Weighted clusters for the transverse-field Ising antiferromagnet on a five-coordinated tetragonal net, J = (1, 0.6, 1), h = 0.8

Spins 1/2 with Pauli matrices X, Y, Z sit on an infinite five-coordinated tetragonal net. Its 3D cell has eight sites (A1 to A8), and A1(0,0,1) is A1 shifted by (0,0,1) cells. Each cell's 20 bonds form three symmetry classes:
class 1, J₁ = 1: A1–A1(0,0,1), A2–A2(0,0,1), A3–A3(0,0,1), A4–A4(0,0,1), A5–A5(0,0,1), A6–A6(0,0,1), A7–A7(0,0,1), A8–A8(0,0,1) (making chains)
class 2, J₂ = 0.6: A1–A3, A1–A6, A2–A4, A2–A7, A3–A5, A4–A8, A5–A6, A7–A8 (making squares)
class 3, J₃ = 1: A1–A2, A3–A4(−1,0,−1), A5–A8(−1,−1,0), A6–A7(0,−1,−2) (making dimers)
H = Σ J ZᵢZⱼ − h Σ Xᵢ counts each bond once, with h = 0.8. Bound the ground-state energy per site, e.

Bounds are rounded outwards (lower ones down, upper ones up). Gaps and percentages come from the printed numbers.

Let z₁, z₂, z₃ be the means of ⟨ZZ⟩ over each class and x that of ⟨X⟩ over the sites. Then e = z₁ + 0.6 z₂ + 0.5 z₃ − 0.8 x. A site's X term anticommutes with its half of its bonds, of norm 2.1. Their squares add, so e ≥ −√(0.8² + 2.1²) ≥ −2.2473.

Any state bounds e from above. These repeat a unit along the given cell vectors, perhaps with commuting or disjoint gates on top, so that interval arithmetic can evaluate them on the infinite lattice.
optimized unit | repeated by | e ≤
16 unentangled spins | (1,0,0) (0,1,0) (0,0,2) | −1.6117
16 spins with 40 commuting gates exp(−iθSᶻSᶻ), one a bond, in local axes | (1,0,0) (0,1,0) (0,0,2) | −1.6150
one 16-site cluster | (1,0,0) (0,1,0) (0,0,2) | −1.6135
one 16-site cluster joined by four 4-site gates | (1,0,0) (0,1,0) (0,0,2) | −1.8992

For Anderson's cluster bound, spread one cell's total couplings, 8 for z₁, 4.8 for z₂, 4 for z₃ and −6.4 for x, over the matching terms in a cluster, to make an operator W. Averaged over its symmetry copies, ⟨W⟩ = 8e in the ground state, so e ≥ λ/8 for its lowest eigenvalue λ. The weights can be tuned, and other terms added with weights that cancel over equivalent places, since neither changes that average. These are four of 37 clusters tried with tuned weights, each the best trade-off of bound and simplicity in its size range:
I, a square with two of its twelve neighbours: A1, A3, A3(0,0,1), A1(0,0,1), A2, A4(−1,0,0)
II, a square with four of its twelve neighbours: A1, A3, A3(0,0,1), A1(0,0,1), A2, A4(−1,0,0), A2(0,0,1), A4(−1,0,−1)
III, a class-3 bond with its eight neighbours: A1, A2, A1(0,0,1), A2(0,0,−1), A1(0,0,−1), A2(0,0,1), A3, A4, A6, A7
IV, a square with eight of its twelve neighbours: A1, A2, A2(0,0,1), A1(0,0,1), A2(0,0,−1), A1(0,0,2), A1(0,0,−1), A2(0,0,2), A4, A7, A3(0,0,1), A6(0,0,1)

The table has certified lower bounds on e, with the number of free weights in brackets. The gap is from a row's best bound to the best trial state's energy, relative to that energy's magnitude, 1.8992.
cluster | sites | bonds by class | equal weights | tuned weights | added pair terms | added three-site terms | gap | seconds
I | 6 | 2+2+2 | −2.2072 | −2.1770 (2) | none free | none free | 15% | 0.1
II | 8 | 4+2+4 | −2.1842 | −2.1767 (5) | −2.1767 (12) | −2.1767 (40) | 15% | 0.3
III | 10 | 4+4+3 | −2.2177 | −2.1765 (5) | −2.1765 (9) | −2.1765 (23) | 15% | 0.5
IV | 12 | 6+4+4 | −2.2031 | −2.1765 (7) | −2.1765 (22) | not run | 15% | 2
On III, tuned weights close 13% of the gap from −2.2177, added pair terms none and added three-site terms none.

Number the sites of I from 1 to 6. Each row's terms share its weight evenly.
for | terms | equal weight | mean in a ground state of that W | tuned weight
z₁ | 1–4, 2–3 | 8 | −0.976 | 8
z₂ | 1–2, 3–4 | 4.8 | −0.976 | 4.8
z₃ | 1–5, 3–6 | 4 | −0.872 | 4
x | 1, 3 | −32/15 | 0.137 | −3.2
x | 2, 4 | −32/15 | 0.170 | −2.4
x | 5, 6 | −32/15 | 0.478 | −0.8
Equal weights let x be 0.137 on site 1 but 0.478 on the equivalent site 5. Tuning gives these two terms the weights −1.6 and −0.40, and both means become 0.195 in a mixture of the tuned W's lowest states. With these rounded weights, interval Cholesky factorization proves W ≥ −17.4160, so e ≥ −2.1770.

The best lower bound is the table's entry for III with tuned weights, whose certificate isn't printed. So −2.1765 ≤ e ≤ −1.8992, which is 0.2875 to 0.5648 below the unentangled state's −1.6117.
uncertified mean | optimum of cluster III | best trial state | difference × coefficient in e
z₁ | −0.9634 | −0.9193 | 0.0441
z₂ | −0.9633 | −0.5380 | 0.2552
z₃ | −0.9634 | −0.8987 | 0.0324
x | 0.1916 | 0.2596 | −0.0544
The last column adds up to 0.2773, which is cluster III's gap.

Retuning cluster III, without added terms, at other values of h gives these bounds, beside its uncertified means:
h | e ≥ | z₁ | z₂ | z₃ | x
0.2 | −2.1048 | −1.00 | −1.00 | −1.00 | 0.05
0.4 | −2.1191 | −0.99 | −0.99 | −0.99 | 0.10
0.6 | −2.1430 | −0.98 | −0.98 | −0.98 | 0.14
1 | −2.2198 | −0.94 | −0.94 | −0.94 | 0.24
1.2 | −2.2730 | −0.92 | −0.92 | −0.92 | 0.29
1.6 | −2.4101 | −0.85 | −0.84 | −0.85 | 0.40
Used as a trial state at another h, the original ground state has energy e + (−x)(h − 0.8), which can't be below that row's bound. Since e ≤ −1.8992, h = 1.6 gives x ≤ (−2.4101 + 1.8992)/(−0.8) ≤ 0.639 and h = 0.2 gives x ≥ (−2.1048 + 1.8992)/0.6 ≥ −0.343.